An exciton in a square quantum well

An electron and a hole with m_h/m_e = 4 lie between hard walls at z = 0 and 0.5. With p their relative momentum in the plane and r their distance, H = ½p² − 0.4∂²/∂z_e² − 0.1∂²/∂z_h² − 1/r, in effective atomic units. In the continuum, enclose E, the lowest level with L_z = 0 that is even about the midplane, measured from 2π².

Bounds are rounded outwards (lower ones down, upper ones up), with the costs Δ rounded down, and θ and the lowest K up. Percentages come from the printed bounds, and the one after “at most” is rounded up.

With ρ the distance in the plane, 1/r ≤ 1/ρ gives the two-dimensional level n = 1/2, E ≥ −2.

Subband n is sin(nπz/0.5). The next six pairs of electron and hole subbands of even parity, (1, 3), (2, 2), (1, 5), (2, 4), (3, 1) and (3, 3), cost 8/5, 3, 24/5, 27/5, 32/5 and 8 times 2π² more than the lowest, or at least Δ = 31.5, 59.2, 94.7, 106, 126 and 157. Hydrogen's ground state gives ⟨1/r⟩ ≤ √(2⟨K⟩) for the whole kinetic energy K. The ratio of that bound to K's excess over the threshold falls as K grows. So in the higher subbands it is greatest at their lowest K, about 51.4, where it's √102.8/31.5 ≤ θ = 0.33. So 0.67Δ is left after the attraction. Let V(ρ) be the elements of 1/r from the lowest subband, with V₁ the diagonal one. Keeping that subband alone, the planar well of depth V₁ bounds E from above. Completing a square with each higher subband's remaining cost gives the deeper well W = V₁ + ΣV²/(0.67Δ), which bounds it from below. The table shows three of the V. Its W sums five, unrounded, and charges the rest of the variance to the sixth Δ.
ρ | 1/ρ | V₁ | V to (1, 3) | V to (2, 2) | V to (1, 5) | variance of 1/r | W | 0.83/ρ + 0.34
0.02 | 50.0 | 16.0 | −3.3 | 6.4 | −0.069 | 160 | 18.7 | 41.8
0.03 | 33.3 | 13.7 | −2.6 | 4.9 | −0.067 | 78 | 15.1 | 28.0
0.05 | 20.0 | 10.8 | −1.7 | 3.2 | −0.063 | 27 | 11.4 | 16.9
0.09 | 11.1 | 7.76 | −0.92 | 1.7 | −0.052 | 5.8 | 7.90 | 9.56
0.1 | 10.0 | 7.26 | −0.80 | 1.5 | −0.050 | 4.3 | 7.36 | 8.64
0.2 | 5.00 | 4.37 | −0.26 | 0.46 | −0.027 | 0.37 | 4.38 | 4.49
0.4 | 2.50 | 2.39 | −0.055 | 0.096 | −0.0081 | 0.015 | 2.39 | 2.42
0.6 | 1.67 | 1.63 | −0.019 | 0.033 | −0.0031 | 0.0018 | 1.63 | 1.72
1 | 1.00 | 0.992 | −0.0045 | 0.0077 | −7.9e-4 | 1.0e-4 | 0.992 | 1.17
2 | 0.500 | 0.499 | −5.9e-4 | 0.0010 | −1.1e-4 | 1.7e-6 | 0.499 | 0.755
The last column is proved to exceed W, so E ≥ −0.34 − 0.83²/(2·0.5²) ≥ −1.72. The mean squared separation along z is 0.25·(1/6 − 1/π²) ≈ 0.01634, so far out V₁ ≈ 1/ρ − 0.00817/ρ³.

Fine staircases put V₁'s level between −1.3172 and −1.3129, so E ≤ −1.3129. All the V² add up to the variance of 1/r in the lowest subband, so W's sum can stop after a few terms, with the remainder charged to the next Δ:
terms | next Δ | lower | gap/binding | seconds
0 | 31.5 | −1.3880 | 5.7% | 0.7
1 | 59.2 | −1.3562 | 3.3% | 0.8
2 | 94.7 | −1.3471 | 2.6% | 0.7
3 | 106 | −1.3454 | 2.5% | 0.7
5 | 157 | −1.3416 | 2.2% | 0.7
So one subband misses at most 2.2% of the binding energy, which is taken at the upper bound. The staircases' own error is 15% of the last gap.

The one-subband state has ⟨ρ⟩ ≈ 0.685 and ⟨V₁⟩ ≈ 2.27, and ⟨V²⟩/Δ is 0.11/31.5 ≈ 0.0035 for (1, 3), 0.38/59.2 ≈ 0.0064 for (2, 2), 2.6e-4/94.7 ≈ 2.7e-6 for (1, 5), 0.038/106 ≈ 3.6e-4 for (2, 4) and 0.11/126 ≈ 8.7e-4 for (3, 1) (uncertified).

Scaling the width, with each E measured from its own subband:
width | θ | lower | upper | gap/binding
0.15 | 0.097 | −1.68110 | −1.67606 | 0.30%
0.3 | 0.2 | −1.4985 | −1.4857 | 0.86%
0.4 | 0.26 | −1.4109 | −1.3912 | 1.4%
0.5 | 0.33 | −1.3416 | −1.3129 | 2.2%
0.6 | 0.39 | −1.2861 | −1.2463 | 3.2%